Sturmian bounds for He₂H₈¹¹⁺ as a piece of the honeycomb lattice

Nuclei 1–10, of charges 1, 1, 1, 2, 2, 1, 1, 1, 1, 1, are fixed in the xy plane at (0,0), (0,6), (2,0), (2,2), (2,4), (2,6), (3,1), (3,3), (3,5) and (5,3), with x in units of 0.25 and y in units of 0.25√3. An electron in ℝ³, at distances r₁, …, r₁₀ from them, has H = −½Δ − 1/r₁ − 1/r₂ − 1/r₃ − 2/r₄ − 2/r₅ − 1/r₆ − … − 1/r₁₀ in atomic units. We enclose its ground energy E.

Bounds are rounded outwards (lower ones down, upper ones up), and the ratios Mv/v up for E's lower bound and down for its upper one. Gaps and percentages of −E come from the printed bounds.

The point group C₂v makes the sites within {1,2}, {3,6}, {4,5} and {7,9} equivalent. The table gives the distances Rᵢⱼ, the potential of the other charges Zⱼ, and ⟨H⟩ (rounded up) in each nucleus's own 1s orbital. Distances, overlaps and matrices are shown rounded, but used unrounded.
site | to 1,2 | to 3,6 | to 4,5 | to 7,9 | to 8 | to 10 | Σ Zⱼ/Rᵢⱼ | 1s energy
1 | 2.60 | 0.5, 2.65 | 1, 1.80 | 0.866, 2.29 | 1.5 | 1.80 | 8.68 | −6.91
3 | 0.5, 2.65 | 2.60 | 0.866, 1.73 | 0.5, 2.18 | 1.32 | 1.5 | 10.1 | −7.29
4 | 1, 1.80 | 0.866, 1.73 | 0.866 | 0.5, 1.32 | 0.5 | 0.866 | 11.5 | −11.9
7 | 0.866, 2.29 | 0.5, 2.18 | 0.5, 1.32 | 1.73 | 0.866 | 1 | 12.3 | −8.11
8 | 1.5 (×2) | 1.32 (×2) | 0.5 (×2) | 0.866 (×2) | – | 0.5 | 15.2 | −8.95
10 | 1.80 (×2) | 1.5 (×2) | 0.866 (×2) | 1 (×2) | 0.5 | – | 11.1 | −8.14
Site 4 gives E ≤ −11.9, and merging all 12 units of charge gives E ≥ −72.

In the inner product of −½Δ + k²/2, k/rᵢ = Σₙ Pᵢₙ/n, where Pᵢₙ projects on the n² Sturmians of shell n about site i (hydrogen orbitals, all with exponent k). So H ≥ −k²/2 exactly when K = Σ ZᵢPᵢₙ/n is at most k (Birman–Schwinger). Past shell N, replacing 1/n by 1/(N+1) raises K and gives a lower bound on E, while replacing it by 0 gives an upper bound. As Σₙ Pᵢₙ = 1, either leaves a finite matrix.

For N = 1, K ≤ 6 + ½Σ ZᵢPᵢ₁, and that sum's nonzero eigenvalues are those of Mᵢⱼ = S(Rᵢⱼ)Zⱼ, with the overlap S(R) = (1+kR)e^(−kR). For a positive v, the top one lies between the least and greatest (Mv)ᵢ/vᵢ (Collatz–Wielandt). At k = 7.2, S(0.5) = 0.126, S(0.866) = 0.014, S(1) = 0.0061, S(1.32) = 0.00077 and the rest are under 0.0005. Here are M, with its columns summed over equivalent sites, and a v:
M | 1,2 | 3,6 | 4,5 | 7,9 | 8 | 10 | v | Mv/v
1 | 1.000 | 0.126 | 0.012 | 0.014 | <0.001 | <0.001 | 1 | 1.153
3 | 0.126 | 1.000 | 0.028 | 0.126 | 0.001 | <0.001 | 1 | 1.281
4 | 0.006 | 0.014 | 2.028 | 0.126 | 0.126 | 0.014 | 1 | 2.316
7 | 0.014 | 0.126 | 0.253 | 1.000 | 0.014 | 0.006 | 1 | 1.414
8 | <0.001 | 0.002 | 0.503 | 0.028 | 1 | 0.126 | 1 | 1.659
10 | <0.001 | <0.001 | 0.057 | 0.012 | 0.126 | 1 | 1 | 1.196
So K ≤ 6 + 2.316/2 ≤ 7.2, and E ≥ −25.92.
For the upper bound, K ≥ Σ ZᵢPᵢ₁. At k = 3.4, S(0.5) = 0.493, S(0.866) = 0.208, S(1) = 0.147, S(1.32) = 0.061, S(1.5) = 0.037, S(1.73) = 0.019, S(1.80) = 0.016, S(2.18) = 0.0051, S(2.29) = 0.0036, S(2.60) = 0.0014 and S(2.65) = 0.0012. Here are M, with its columns summed over equivalent sites, and a v:
M | 1,2 | 3,6 | 4,5 | 7,9 | 8 | 10 | v | Mv/v
1 | 1.001 | 0.494 | 0.325 | 0.211 | 0.037 | 0.016 | 2 | 3.757
3 | 0.494 | 1.001 | 0.453 | 0.498 | 0.061 | 0.037 | 3 | 3.595
4 | 0.162 | 0.227 | 2.415 | 0.554 | 0.493 | 0.208 | 8 | 3.510
7 | 0.211 | 0.498 | 1.109 | 1.019 | 0.208 | 0.147 | 5 | 3.655
8 | 0.074 | 0.122 | 1.973 | 0.415 | 1 | 0.493 | 8 | 3.605
10 | 0.031 | 0.074 | 0.830 | 0.294 | 0.493 | 1 | 5 | 3.468
So K reaches 3.468 ≥ 3.4, and E ≤ −5.78.

More shells, with k tuned, give these bounds in interval arithmetic. Only functions invariant under C₂v are needed, as the ground state is positive.
N | functions | tail 12/(N+1) | lower | upper | gap/(−E) | time
1 | 6 | 6 | −25.0 | −6.0 | 140% | 50 ms
2 | 22 | 4 | −16.6 | −8.9 | 57% | 40 ms
3 | 54 | 3 | −14.6 | −11.0 | 26% | 50 ms
4 | 106 | 12/5 | −14.0 | −12.2 | 13% | 60 ms
6 | 292 | 12/7 | −13.69 | −13.35 | 2.5% | 0.1 s
8 | 620 | 4/3 | −13.639 | −13.544 | 0.70% | 0.5 s
12 | 1862 | 12/13 | −13.620 | −13.597 | 0.17% | 5.6 s
From N = 8 to 12 the gap falls like N^−3.5. The upper bound passes site 4's −11.9 by N = 4. An uncertified Ritz calculation in 484 Gaussians gives −13.612.

A cut only misprices the weight beyond it. Here, uncertified, are the N = 12 trial state's weights ⟨Pᵢₙ⟩ in percent, the Gaussians' ⟨1/rᵢ⟩ = −∂E/∂Zᵢ, and the same derivative of the N = 2 lower bound.
site | n=1 | 2 | 3 | 4 | 5 | 6 | 7 | n>7 | ⟨1/rᵢ⟩ | at N=2
1 | 0.4 | 2.9 | 11.6 | 23.8 | 26.6 | 17.7 | 8.3 | 8.7 | 0.730 | 1.55
3 | 1.1 | 6.2 | 17.4 | 26.4 | 23.2 | 13.2 | 5.8 | 6.7 | 0.828 | 1.58
4 | 34.0 | 32.8 | 21.5 | 8.0 | 2.1 | 0.7 | 0.3 | 0.6 | 2.01 | 2.95
7 | 8.0 | 23.0 | 30.0 | 21.1 | 10.1 | 3.9 | 1.6 | 2.3 | 1.26 | 1.87
8 | 43.4 | 40.8 | 12.3 | 2.3 | 0.5 | 0.2 | 0.1 | 0.4 | 2.28 | 2.73
10 | 9.0 | 32.0 | 39.7 | 14.1 | 2.4 | 1.2 | 0.5 | 1.1 | 1.41 | 1.79
So ⟨−½Δ⟩ ≈ −13.61 + 2×0.730 + 2×0.828 + 4×2.01 + 2×1.26 + 2.28 + 1.41 ≈ 3.8. Cutting only some sites from 8 shells to 2 drops the lower bound from −13.64 to −14.51 for {1,2} (6.4% of −E), −14.37 for {3,6} (5.4%), −13.97 for {7,9} (2.4%), −13.85 for {4,5} (1.5%), −13.72 for {10} (0.59%) and −13.66 for {8} (0.15%).

Taking one nucleus away, with the others fixed, releases its repulsion less the rise in E:
removed | N | new E | repulsion lost | net energy released
1 | 8 | [−12.926, −12.853] | [8.684, 8.685] | [7.917, 8.014]
3 | 8 | [−12.848, −12.771] | [10.108, 10.109] | [9.25, 9.36]
4 | 8 | [−10.659, −10.565] | [23.013, 23.014] | [19.95, 20.08]
7 | 8 | [−12.511, −12.425] | [12.293, 12.294] | [11.09, 11.21]
8 | 10 | [−11.546, −11.503] | [15.154, 15.155] | [13.037, 13.104]
10 | 10 | [−12.287, −12.243] | [11.061, 11.062] | [9.684, 9.752]
Losing nucleus 4 provably releases most among these.